Sobolev-type inequalities for a quartic-plus-sextic potential in three dimensions

(a) A particle in three dimensions has H = −∇² + V with V = 2r⁶ + r⁴/4 (ħ²/2m = 1). E₀ is its lowest energy with angular momentum ℓ = 1. Bound E₀ from below by integrals over the classically allowed region.
(b) As in (a), with V = 2r⁶ + 2r⁴.

Bounds are rounded outwards (lower ones down, upper ones up), and integrals are rounded up. Gaps and percentages come from the rounded numbers as printed.

(a) Writing ψ = rYf(r), with Y a spherical harmonic, makes f a radial function in 5 dimensions, with ∇²f = f″ + 4f′/r and weight r⁴.

On the line, a well −v binds with energy at most κ², where κ^(2p − 1) = Cₚ∫vᵖ, C₁ = 1/2, C₂ = 3/16 and C₃ = 5/36 (Keller's sharp form of Sobolev's inequality). In the variable ln r, H ≥ μ says that the well r²(μ − V) binds with κ ≤ 3/2. V increases, so for μ = V(R) it is enough that Cₚ∫r^(2p − 1)(μ − V)ᵖ dr over (0, R) is at most (3/2)^(2p − 1).

With r = Rs, μ − V = a(1 − s⁶) + b(1 − s⁴), where a = 2R⁶ and b = R⁴/4. Let Iₚ = ∫r^(2p − 1)(μ − V)ᵖ over (0, R).

I₁ = R²(3a/8 + b/3) = 3R⁸/4 + R⁶/12. At R = 1.17, with each term rounded up, that is at most 2.634 + 0.214 = 2.848, within the allowed 3, so E₀ ≥ 2·1.17⁶ + (1/4)·1.17⁴ > 5.59.

I₂ = R⁴(9a²/80 + 27ab/140 + b²/12) = 9R¹⁶/20 + 27R¹⁴/280 + R¹²/192. At R = 1.245, with each term rounded up, that is at most 15 + 2.08 + 0.08 = 17.16, within the allowed 18, so E₀ ≥ 2·1.245⁶ + (1/4)·1.245⁴ > 8.04.

I₃ = R⁶(a³/24 + 139a²b/1320 + 5ab²/56 + 8b³/315) = R²⁴/3 + 139R²²/1320 + 5R²⁰/448 + R¹⁸/2520. At R = 1.22, with each term rounded up, that is at most 39.41 + 8.37 + 0.6 + 0.02 = 48.4, within the allowed 2187/40, so E₀ ≥ 2·1.22⁶ + (1/4)·1.22⁴ > 7.14.

Upper bound. The mean energy of any trial state is at least E₀. The state f = e^(−ar²/2) has ⟨rⁿ⁺²⟩/⟨rⁿ⟩ = (n + 5)/(2a), and kinetic energy 5a/2. So ⟨H⟩ = 5a/2 + 315/(4a³) + 35/(16a²), which has a minimum near a = 3.16, and a = 3 gives E₀ ≤ 15/2 + 35/12 + 35/144 = 1535/144 < 10.66.

A more flexible state does better. Take f = (1 + 9r²/4)φ with φ = e^(−9r²/4), so that f′/φ = −81r³/8. Averaging over the normalized φ², ⟨rⁿ⁺²⟩/⟨rⁿ⟩ = (n + 5)/9, so ⟨r²⟩ = 5/9, ⟨r⁴⟩ = 35/81, ⟨r⁶⟩ = 35/81, ⟨r⁸⟩ = 385/729 and ⟨r¹⁰⟩ = 5005/6561. Then
  norm = ⟨81r⁴/16 + 9r²/2 + 1⟩ = 35/16 + 5/2 + 1 = 91/16
  kinetic = ⟨6561r⁶/64⟩ = 2835/64
  potential = ⟨81r¹⁰/8 + 657r⁸/64 + 25r⁶/8 + r⁴/4⟩ = 5005/648 + 28105/5184 + 875/648 + 35/324 = 25235/1728
and E₀ ≤ (2835/64 + 25235/1728)/(91/16) = 3635/351 < 10.36.

So 8.04 ≤ E₀ ≤ 10.36, a gap of 23% of the height above the bottom of the well. Numerically (uncertified) E₀ ≈ 10.299. On the same scale the lower bounds 5.59, 8.04 and 7.14 miss it by 46%, 22% and 31%, and the upper bounds 10.66 and 10.36 by 3.5% and 0.59%.

(b) With r = Rs, μ − V = a(1 − s⁶) + b(1 − s⁴), where a = 2R⁶ and b = 2R⁴.

I₁ = R²(3a/8 + b/3) = 3R⁸/4 + 2R⁶/3. At R = 1.1, with each term rounded up, that is at most 1.608 + 1.182 = 2.79, within the allowed 3, so E₀ ≥ 2·1.1⁶ + 2·1.1⁴ > 6.471.

I₂ = R⁴(9a²/80 + 27ab/140 + b²/12) = 9R¹⁶/20 + 27R¹⁴/35 + R¹²/3. At R = 1.18, with each term rounded up, that is at most 6.36 + 7.83 + 2.43 = 16.62, within the allowed 18, so E₀ ≥ 2·1.18⁶ + 2·1.18⁴ > 9.276.

I₃ = R⁶(a³/24 + 139a²b/1320 + 5ab²/56 + 8b³/315) = R²⁴/3 + 139R²²/165 + 5R²⁰/7 + 64R¹⁸/315. At R = 1.16, with each term rounded up, that is at most 11.75 + 22.07 + 13.91 + 2.94 = 50.67, within the allowed 2187/40, so E₀ ≥ 2·1.16⁶ + 2·1.16⁴ > 8.494.

Upper bound. The state f = e^(−ar²/2) has ⟨rⁿ⁺²⟩/⟨rⁿ⟩ = (n + 5)/(2a), and kinetic energy 5a/2. So ⟨H⟩ = 5a/2 + 315/(4a³) + 35/(2a²), which has a minimum near a = 3.46, and a = 7/2 gives E₀ ≤ 35/4 + 90/49 + 10/7 = 2355/196 < 12.016.

A more flexible state does better. Take f = (1 + 5r²/2)φ with φ = e^(−5r²/2), so that f′/φ = −25r³/2. Averaging over the normalized φ², ⟨rⁿ⁺²⟩/⟨rⁿ⟩ = (n + 5)/10, so ⟨r²⟩ = 1/2, ⟨r⁴⟩ = 7/20, ⟨r⁶⟩ = 63/200, ⟨r⁸⟩ = 693/2000 and ⟨r¹⁰⟩ = 9009/20000. Then
  norm = ⟨25r⁴/4 + 5r² + 1⟩ = 35/16 + 5/2 + 1 = 91/16
  kinetic = ⟨625r⁶/4⟩ = 1575/32
  potential = ⟨25r¹⁰/2 + 45r⁸/2 + 12r⁶ + 2r⁴⟩ = 9009/1600 + 6237/800 + 189/50 + 7/10 = 28651/1600
and E₀ ≤ (1575/32 + 28651/1600)/(91/16) = 15343/1300 < 11.803.

So 9.276 ≤ E₀ ≤ 11.803, a gap of 22% of the height above the bottom of the well. Numerically (uncertified) E₀ ≈ 11.7468. On the same scale the lower bounds 6.471, 9.276 and 8.494 miss it by 45%, 21% and 28%, and the upper bounds 12.016 and 11.803 by 2.3% and 0.48%.